Lowest level of an octomino with free, attractive and repulsive walls

· · A ·
B · C D
E F G ·
· · H ·

In the union of these 8 unit squares, a particle has the energy ∫|∇ψ|² + ∮αψ², so that ∂ψ/∂n + αψ = 0 on the boundary. Here α = 1 along the left of BE and the right of GH; α = −1 along the top of A and the right of D; and α = 0 (free, or Neumann) on every other wall. Bound the lowest eigenvalue λ, in the continuum, and decide its sign. Which shared edges matter most to the lower bound?

Bounds are rounded outwards (lower ones down, upper ones up). Gaps and losses come from the printed numbers.

A constant ψ gives λ ≤ (1×4 − 1×2)/8 = 1/4. Along a straight run of squares, the energy per unit probability is at least the lowest level of an interval with the same length and end coefficients.

direction | runs | length | α at the ends | level ≥
along x | A | 1 | 0, 0 | 0
along x | B, H | 1 | 0, 1 | 0.740
along x | CD | 2 | −1, 0 | −1.067
along x | EFG | 3 | 1, 1 | 0.434
along y | ACGH | 4 | −1, 0 | −1.002
along y | BE | 2 | 0, 0 | 0
along y | D, F | 1 | 0, 0 | 0

No square's two runs are cheaper than C's, so slicing gives λ ≥ −2.069.

From above, try a piecewise bilinear ψ with these corner values:

 ·  · 18 18  ·
 0  0  7  7 14
 0  0  2  4 15
 0  0  1  0  ·
 ·  ·  0  0  ·

Summed over A to H, ∫|∇ψ|² = (726 + 0 + 106 + 508 + 0 + 16 + 48 + 4)/6 = 704/3 and ∫ψ² = (5988 + 0 + 952 + 3850 + 0 + 28 + 132 + 4)/36 = 5477/18. The integral of ψ² is 1603/3 where α = −1 and 16/3 where α = 1. So λ ≤ −5298/5477 ≤ −0.9673.

Hersch's method gives each shared edge its own number p, and adds p∫ψ² over that edge to the energy on one side and −p∫ψ² on the other, which changes nothing in total. Each square then separates into intervals with these Robin coefficients at their ends (α at walls), and λ is at least the lowest square's level. The table gives each interval's two coefficients and its ground state, with rounded constants and coordinates measured within the square, and adds up the exact levels, each rounded down.

square | x ends: ground state | y ends: ground state | level ≥
A | (0, 0): 1 | (0.7, −1): cosh(1.05y + 0.80) | −1.103
B | (1, 0): cos(0.860(1−x)) | (−1.1, 0): cosh(1.28(1−y)) | 0.740 − 1.647 = −0.907
C | (0, −0.7): cosh(0.948x) | (1.6, −0.7): sinh(0.412y + 0.26) | −0.898 − 0.170 = −1.068
D | (0.7, −1): cosh(1.05x + 0.80) | (0, 0): 1 | −1.103
E | (1, −1.3): cosh(1.33x + 0.98) | (0, 1.1): cos(0.890y) | −1.759 + 0.792 = −0.967
F | (1.3, −1): sinh(0.956x + 0.94) | (0, 0): 1 | −0.914
G | (1, 1): cos(1.31x − 0.65) | (1.1, −1.6): cosh(1.62y + 0.82) | 1.707 − 2.638 = −0.931
H | (0, 1): cos(0.860x) | (0, −1.1): cosh(1.28y) | 0.740 − 1.647 = −0.907

Hence λ ≥ −1.103, set by A and D. Subdividing tightens this. Each row below uses the optimal p on its grid for the lower bound, and Rayleigh–Ritz with piecewise biquadratic functions for the upper one. The best trial state's kinetic energy is 0.939. Graded parts grow as 1:3:5:… from both ends.

parts per side | numbers p | functions | lower | upper | gap/kinetic energy | time
1 | 7 | 51 | −1.098 | −1.061 | 3.9% | 7 ms
2 equal | 46 | 165 | −1.082 | −1.067 | 1.6% | 20 ms
4 graded | 220 | 585 | −1.0738 | −1.0696 | 0.45% | 30 ms
8 graded | 952 | 2193 | −1.0712 | −1.0700 | 0.13% | 0.1 s
16 graded | 3952 | 8481 | −1.07040 | −1.07011 | 0.031% | 0.4 s

The attraction pulls λ below zero, which the bilinear trial state is the first to prove.

The undivided squares give −1.098 with optimal p. Here one edge at a time is held at p = 0, a plain Neumann cut, and the others are re-optimized.

edge | size of its best p | λ ≥ | loss
A–C or C–D | 0.71 | −1.440 | 0.342
C–G | 1.67 | −1.185 | 0.087
F–G | 1.08 | −1.107 | 0.009
G–H | 1.19 | −1.101 | 0.003
E–F | 1.36 | −1.100 | 0.002
B–E | 1.19 | −1.099 | 0.001

The largest p, 1.67 at C–G, isn't the most needed: its two squares hold 10% of the best trial state, and those of A–C hold 61%.